A quantum dot of six unit cubes in two layers

Layer 1:
A · ·
B · C

Layer 2:
· · ·
D E F

Layers are stacked along z, with x to the right and y up the page. Bound the lowest eigenvalue λ of the continuum −∇² in the union of A to F, with ψ = 0 on its surface. Then bound the probabilities of some well-occupied cubes.

Bounds, including those on probabilities, are rounded outwards (lower ones down, upper ones up). Gaps and the probabilities' ranges come from the printed bounds.

Enlarging the dot lowers λ, so the enclosing 3×2×2 box gives λ ≥ π²(1/9 + 1/4 + 1/4) ≥ 6.031. The ball of the same volume 6, with a radius just under 1.1273, lies lower too (Faber–Krahn), so λ ≥ π²/1.1273² ≥ 7.766. Along a wall-to-wall chord of length ℓ, the kinetic energy is at least π²/ℓ² per unit probability. Summed over the axis-parallel chords through a point, 1/ℓ² is 1/9 + 1/4 + 1 = 49/36 in D and F; 1/4 + 1/4 + 1 = 3/2 in B; 1/9 + 1 + 1 = 19/9 in E; 1/4 + 1 + 1 = 9/4 in A and C. So λ ≥ 49π²/36 ≥ 13.43.

A plane section, which costs at least its own lowest level (certified separately), can replace two of the chords. Each cube then pays for its section and for the chord normal to it.

normal | sections and their lower bounds | a cheapest cube | λ ≥
x | ABD 9.58; CF 12.33; E 19.73 | D: 9.58 + π²/9 | 10.67
y | BCDEF 8.98; A 19.73 | B: 8.98 + π²/4 | 11.44
z | DEF 10.96; AB 12.33; C 19.73 | D: 10.96 + π²/4 | 13.42

The inscribed 3×1×1 box DEF gives λ ≤ 19π²/9 ≤ 20.84. A better trial state mixes the normalized ground states of four boxes, each extended by zero: u₁ on DEF (3×1×1, level 20.84), u₂ on AB (1×2×1, level 22.21), u₃ on BD (1×1×2, level 22.21) and u₄ on CF (1×1×2, level 22.21). Where they overlap, (∫uᵢuⱼ, ∫∇uᵢ·∇uⱼ) is (0.214, 2.89) for u₁u₃ and u₁u₄; (0.360, 5.34) for u₂u₃. These are rounded to the safe side, and ψ = 10u₁ + 4u₂ + 7u₃ + 5u₄ has ∫ψ² ≥ 261.52 and ∫|∇ψ|² ≤ 5075.54, so λ ≤ 19.41.

Hersch's method gives each shared face its own number p, and adds p∫ψ² over that face to the energy on one side and −p∫ψ² on the other, which changes nothing in total. Each cube then separates into intervals with these Robin coefficients at their ends (∞ at walls), and λ is at least the lowest cube's level. The table gives each interval's two coefficients and its ground state, with rounded constants and coordinates measured within the cube, and adds up the exact levels, each rounded down.

cube | x ends: ground state | y | z | level ≥
A | (∞, ∞): sin(πx) | (−1.7, ∞): sinh(1.55(1−y)) | (∞, ∞): sin(πz) | 9.86 − 2.42 + 9.86 = 17.30
B | (∞, ∞): sin(πx) | (∞, 1.7): sin(2.22y) | (∞, −0.1): sin(1.50z) | 9.86 + 4.94 + 2.26 = 17.06
C | (∞, ∞): sin(πx) | (∞, ∞): sin(πy) | (∞, −1.7): sinh(1.55z) | 9.86 + 9.86 − 2.42 = 17.30
D | (∞, 1.5): sin(2.17x) | (∞, ∞): sin(πy) | (0.1, ∞): sin(1.63(1−z)) | 4.72 + 9.86 + 2.66 = 17.24
E | (−1.5, 0.1): cosh(1.61(1−x) + 0.062) | (∞, ∞): sin(πy) | (∞, ∞): sin(πz) | −2.60 + 9.86 + 9.86 = 17.12
F | (−0.1, ∞): sin(1.50(1−x)) | (∞, ∞): sin(πy) | (1.7, ∞): sin(2.22(1−z)) | 2.26 + 9.86 + 4.94 = 17.06

Hence λ ≥ 17.06, set by B and F, which beats the planes' 13.42. Subdividing tightens this. Each row below uses the optimal p on its grid for the lower bound, and Rayleigh–Ritz with piecewise triquadratic functions for the upper one. Graded parts grow as 1:3:5 from both ends.

parts per side | numbers p | functions | lower | upper | gap/upper | time
1 | 5 | 11 | 17.18 | 18.79 | 8.6% | 6 ms
2 equal | 92 | 207 | 17.55 | 18.53 | 5.3% | 20 ms
4 equal | 944 | 2303 | 17.95 | 18.38 | 2.3% | 0.1 s
4 graded | 944 | 2303 | 18.06 | 18.37 | 1.7% | 0.1 s
6 graded | 3420 | 8591 | 18.18 | 18.34 | 0.87% | 0.7 s

Add a potential ±v where the ground state has probability P. As a trial state it gives λ(±v) ≤ λ ± vP, so with λ ≤ 18.34, Hersch's lower bounds on λ(+v) and λ(−v) confine P.

place | v | λ(+v) ≥ | λ(−v) ≥ | proved range of P | best trial state
D | 2 | 18.67 | 17.17 | 16.5% to 58.5% | 37.9%
B | 2 | 18.56 | 17.20 | 11.0% to 57.0% | 33.2%
E | 5 | 18.46 | 16.32 | 2.4% to 40.4% | 15.8%